A sum of squares for eight Majorana fermions with six couplings

The γᵢ are Hermitian, with γᵢγⱼ + γⱼγᵢ = 2δᵢⱼ, and act on 16 states, of both fermion parities. A string is a Hermitian product such as iγ₁γ₂, and squares to 1. Enclose the lowest eigenvalue E₀ of
  (a) H = iγ₁γ₆ − iγ₂γ₄ + γ₁γ₂γ₃γ₇ − γ₃γ₄γ₅γ₆ + γ₃γ₄γ₆γ₇ − γ₃γ₄γ₇γ₈
  (b) H = −iγ₁γ₆ + 2iγ₂γ₄ − 2γ₁γ₂γ₃γ₇ − γ₃γ₄γ₅γ₆ − 2γ₃γ₄γ₆γ₇ − γ₃γ₄γ₇γ₈
  (c) H = −2iγ₁γ₆ + 2iγ₂γ₄ − 2γ₁γ₂γ₃γ₇ − 2γ₃γ₄γ₅γ₆ − 4γ₃γ₄γ₆γ₇ + γ₃γ₄γ₇γ₈

Bounds are rounded outwards (lower ones down, upper ones up). Unless stated otherwise, percentages come from the rounded numbers as printed.

(a) Giving each term its own lowest eigenvalue, E₀ ≥ −6. The aim is to write the energy as a constant plus squares A†A, whose means cannot be negative. Take
  A₁ = 3 − 6γ₃γ₄γ₅γ₆ + 2γ₅γ₇ − 3iγ₁γ₃γ₄γ₅ + 2iγ₂γ₃γ₅γ₆ + 3γ₁γ₂γ₄γ₅γ₆γ₇
    A₁†A₁ = 71 − 36γ₃γ₄γ₅γ₆ + 24γ₃γ₄γ₆γ₇ + 36iγ₁γ₆ − 24iγ₂γ₄ + 36γ₁γ₂γ₃γ₇
  A₂ = 3γ₁γ₂γ₃γ₇ + iγ₁γ₃γ₄γ₇ − γ₁γ₂γ₄γ₆ − 3γ₁γ₂γ₄γ₈
    A₂†A₂ = 20 − 6iγ₂γ₄ + 6γ₃γ₄γ₆γ₇ − 18γ₃γ₄γ₇γ₈
Let W = A₁†A₁ + 2A₂†A₂, and compare it with the energy term by term:
operator | coefficient in W | in 36H
iγ₁γ₆ | 36 | 36
iγ₂γ₄ | −24 + 2·(−6) = −36 | −36
γ₁γ₂γ₃γ₇ | 36 | 36
γ₃γ₄γ₅γ₆ | −36 | −36
γ₃γ₄γ₆γ₇ | 24 + 2·6 = 36 | 36
γ₃γ₄γ₇γ₈ | 2·(−18) = −36 | −36
1 | 71 + 2·20 = 111 | 0
So 36H = W − 111. As ⟨W⟩ ≥ 0, E₀ ≥ −37/12 ≥ −3.0834.

For an upper bound, start from the uniform mixture with γ₁γ₂γ₃γ₇ = −1, γ₃γ₄γ₇γ₈ = 1. With c = cos θ and s = sin θ, U = exp(iθG/2) has U†PU = cP + i·sPG if P anticommutes with G. Apply U in turn for
  G = iγ₆γ₈, c₁ = 21/29, s₁ = −20/29
  G = iγ₁γ₂γ₄γ₅γ₆γ₇, c₂ = 15/17, s₂ = −8/17
  G = γ₂γ₃γ₇γ₈, c₃ = 24/25, s₃ = −7/25
  G = γ₂γ₃γ₆γ₇, c₄ = 24/25, s₄ = −7/25
Only products of the fixed strings have nonzero means in the starting state, so ⟨iγ₁γ₆⟩ = c₂c₃s₄ = −504/2125, ⟨iγ₂γ₄⟩ = −c₁s₃c₄ − s₁c₂s₄ = 7476/308125, ⟨γ₁γ₂γ₃γ₇⟩ = −c₂c₃c₄ = −1728/2125, ⟨γ₃γ₄γ₅γ₆⟩ = −s₂c₃ = 192/425, ⟨γ₃γ₄γ₆γ₇⟩ = s₁c₂c₄ − c₁s₃s₄ = −197493/308125, ⟨γ₃γ₄γ₇γ₈⟩ = c₁c₃ = 504/725. This gives ⟨H⟩ = −504/2125 − 7476/308125 − 1728/2125 − 192/425 − 197493/308125 − 504/725 ≤ −2.8625.

Hence −3.0834 ≤ E₀ ≤ −2.8625, a gap of 7.7% of the trial energy's depth below the spectrum's mean (at 0). Numerically (uncertified) E₀ ≈ −3.0764, so the upper bound has 97% of the slack. Of the unrounded lower bound's slack in the ground state, in shares rounded to add up, the squares in turn hold 9%, 91%.

(b) Term by term, E₀ ≥ −9. Take
  A₁ = 3 − 5γ₃γ₄γ₇γ₈ + 4γ₆γ₈ − 2iγ₂γ₃γ₇γ₈
    A₁†A₁ = 54 − 30γ₃γ₄γ₇γ₈ − 40γ₃γ₄γ₆γ₇ + 20iγ₂γ₄
  A₂ = 3 − 8γ₃γ₄γ₅γ₆ − 2γ₅γ₇ + 3iγ₁γ₃γ₄γ₅ − 4iγ₂γ₃γ₅γ₆ − 6γ₁γ₂γ₄γ₅γ₆γ₇
    A₂†A₂ = 138 − 48γ₃γ₄γ₅γ₆ − 32γ₃γ₄γ₆γ₇ − 48iγ₁γ₆ + 64iγ₂γ₄ − 96γ₁γ₂γ₃γ₇
Let W = 8A₁†A₁ + 5A₂†A₂:
operator | in W | in 240H
iγ₁γ₆ | 5·(−48) = −240 | −240
iγ₂γ₄ | 8·20 + 5·64 = 480 | 480
γ₁γ₂γ₃γ₇ | 5·(−96) = −480 | −480
γ₃γ₄γ₅γ₆ | 5·(−48) = −240 | −240
γ₃γ₄γ₆γ₇ | 8·(−40) + 5·(−32) = −480 | −480
γ₃γ₄γ₇γ₈ | 8·(−30) = −240 | −240
1 | 8·54 + 5·138 = 1122 | 0
So 240H = W − 1122. Thus E₀ ≥ −4.675.

For an upper bound, start from the uniform mixture with γ₁γ₂γ₃γ₇ = γ₃γ₄γ₆γ₇ = 1. Apply U in turn for
  G = iγ₆γ₈, c₁ = 15/17, s₁ = −8/17
  G = γ₁γ₃γ₄γ₇, c₂ = 24/25, s₂ = −7/25
  G = iγ₁γ₂γ₄γ₅γ₆γ₇, c₃ = 24/25, s₃ = 7/25
Then ⟨iγ₁γ₆⟩ = c₁s₂ = −21/85, ⟨iγ₂γ₄⟩ = s₂ = −7/25, ⟨γ₁γ₂γ₃γ₇⟩ = c₂c₃ = 576/625, ⟨γ₃γ₄γ₅γ₆⟩ = c₂s₃ = 168/625, ⟨γ₃γ₄γ₆γ₇⟩ = c₁c₂c₃ = 1728/2125, ⟨γ₃γ₄γ₇γ₈⟩ = −s₁c₂ = 192/425. This gives ⟨H⟩ = 21/85 + 2·(−7/25) − 2·(576/625) − 168/625 − 2·(1728/2125) − 192/425 = −9569/2125 ≤ −4.5030.

Hence −4.675 ≤ E₀ ≤ −4.5030, a gap of 3.8% of the trial energy's depth below the spectrum's mean (at 0). Numerically E₀ ≈ −4.6179, so the upper bound has 67% of the slack. The squares hold 57%, 43%.

(c) Term by term, E₀ ≥ −13. Take
  A₁ = 4 + 10iγ₂γ₄ − iγ₁γ₃γ₄γ₅ + 4iγ₂γ₃γ₅γ₆ − 4iγ₁γ₃γ₄γ₇ + 5iγ₂γ₃γ₆γ₇ + 4γ₁γ₂γ₄γ₆
    A₁†A₁ = 190 + 80iγ₂γ₄ − 20γ₁γ₂γ₃γ₅ − 80γ₃γ₄γ₅γ₆ − 80γ₁γ₂γ₃γ₇ − 100γ₃γ₄γ₆γ₇ − 80iγ₁γ₆
  A₂ = 4γ₁γ₂γ₃γ₇ − γ₅γ₇ + 3γ₁γ₂γ₄γ₆ + 2γ₁γ₂γ₄γ₈
    A₂†A₂ = 30 + 8γ₁γ₂γ₃γ₅ − 24γ₃γ₄γ₆γ₇ + 16γ₃γ₄γ₇γ₈
Let W = 2A₁†A₁ + 5A₂†A₂:
operator | in W | in 80H
iγ₁γ₆ | 2·(−80) = −160 | −160
iγ₂γ₄ | 2·80 = 160 | 160
γ₁γ₂γ₃γ₇ | 2·(−80) = −160 | −160
γ₃γ₄γ₅γ₆ | 2·(−80) = −160 | −160
γ₃γ₄γ₆γ₇ | 2·(−100) + 5·(−24) = −320 | −320
γ₃γ₄γ₇γ₈ | 5·16 = 80 | 80
γ₁γ₂γ₃γ₅ | 2·(−20) + 5·8 = 0 | 0
1 | 2·190 + 5·30 = 530 | 0
So 80H = W − 530. Thus E₀ ≥ −53/8 = −6.625.

For an upper bound, start from the uniform mixture with γ₁γ₂γ₃γ₇ = γ₃γ₄γ₆γ₇ = 1. Apply U in turn for
  G = iγ₅γ₇, c₁ = 24/25, s₁ = 7/25
  G = iγ₆γ₈, c₂ = 40/41, s₂ = 9/41
Then ⟨iγ₁γ₆⟩ = ⟨iγ₂γ₄⟩ = 0, ⟨γ₁γ₂γ₃γ₇⟩ = c₁ = 24/25, ⟨γ₃γ₄γ₅γ₆⟩ = s₁c₂ = 56/205, ⟨γ₃γ₄γ₆γ₇⟩ = c₁c₂ = 192/205, ⟨γ₃γ₄γ₇γ₈⟩ = −c₁s₂ = −216/1025. This gives ⟨H⟩ = −2·(24/25) − 2·(56/205) − 4·(192/205) − 216/1025 = −6584/1025 ≤ −6.4234.

Hence −6.625 ≤ E₀ ≤ −6.4234, a gap of 3.1% of the trial energy's depth below the spectrum's mean (at 0). Numerically E₀ ≈ −6.6017, so the upper bound has 88% of the slack. The squares hold 43%, 57%.